Temple and Schur bounds for V₄ as an open chain of 4

Sites 1, 4 are V⁴⁺ (s = 1/2); sites 2, 3 are V³⁺ (s = 1). H = Σ J Sᵢ·Sⱼ over 3 bonds (model values, cm⁻¹):
J = 40 on 3–4
J = 35 on 1–2
J = 11 on 2–3
Bound E(S), the lowest energy of total spin S, and find the ground state's spin.

Bounds are rounded outwards (lower ones down, upper ones up), and the squared elements w and the terms of Schur's sum are rounded up. Errors and differences come from the printed numbers.

With S(…) summing spins, H is H₀ = 35 S₁·S₂ + 40 S₃·S₄ plus V = 11 S₂·S₃. If S(1,2) and S(3,4) have spins a and b, H₀ has Kambe's levels ε = 17.5 a(a+1) + 20 b(b+1) − 103.125. Also 11 S₂·S₃ ≥ −11×1×(1 + 1) = −22.

By Weyl, a sector's nth level is at least its nth ε − 22; ρ is this bound for n = 2. Its first Kambe state has ⟨H⟩ = η ≥ E, where each bond of V adds J × projection factors × the dot product of the groups it joins. V's squared elements w to other states follow from 6j symbols, and only nonzero ones are listed. Temple gives E ≥ η − Σw/(ρ − η) if η < ρ. The Schur complement gives E ≥ L if L < ρ and Σ w/(ε − 22 − L) ≤ η − L.

S = 1, 4 multiplets: (a, b) = (1/2, 1/2) at ε = −75, (3/2, 1/2) at −22.5, (1/2, 3/2) at −15, (3/2, 3/2) at 37.5.
  η = −75 + 11×(4/3)×(4/3)×(1/4) = −631/9, between −70.11112 and −70.11111, and ρ = −44.5.
  To (3/2, 1/2) at −22.5: w = 11²×32/81 < 47.8025
  To (1/2, 3/2) at −15: w = 11²×32/81 < 47.8025
  To (3/2, 3/2) at 37.5: w = 11²×10/81 < 14.9383
  Temple: E ≥ −70.11112 − 110.5433/25.61111 ≥ −74.43.
  Schur: L = −73.26 works, as 47.8025/28.76 + 47.8025/36.26 + 14.9383/88.76 ≤ 1.66212 + 1.31833 + 0.1683 = 3.14875 ≤ 3.14888.

S = 0, 2 multiplets: (a, b) = (1/2, 1/2) at ε = −75, (3/2, 3/2) at 37.5.
  η = −75 + 11×(4/3)×(4/3)×(−3/4) = −269/3, between −89.667 and −89.666, and ρ = 15.5.
  To (3/2, 3/2) at 37.5: w = 11²×2/9 < 26.89
  Temple: E ≥ −89.667 − 26.89/105.166 ≥ −89.93.
  Schur: L = −89.93 works, as 26.89/105.43 ≤ 0.256 ≤ 0.263.

Diagonalization certifies −72.5413 ≤ E(1) ≤ −72.5412. Errors from that upper end, relative to η − E ≈ −70.11111 + 72.5412 = 2.43009, with Schur and Ritz keeping the lowest Kambe states exactly:
  Weyl: ≥ −97 (1006%)
  Temple: ≥ −74.43 (78%)
  1 state: ≥ −73.26 (30%), ≤ −70.11111 (100%)
  2 states: ≥ −72.88 (14%), ≤ −71.41 (47%)
  3 states: ≥ −72.5451 (0.16%), ≤ −72.502 (1.6%)

For other spins Weyl gives E(2) ≥ −44.5 from (3/2, 1/2), E(3) ≥ 15.5 from (3/2, 3/2). So S = 0 is lowest, by between −72.5413 + 89.666 = 17.1247 and −72.5412 + 89.93 = 17.3888 cm⁻¹.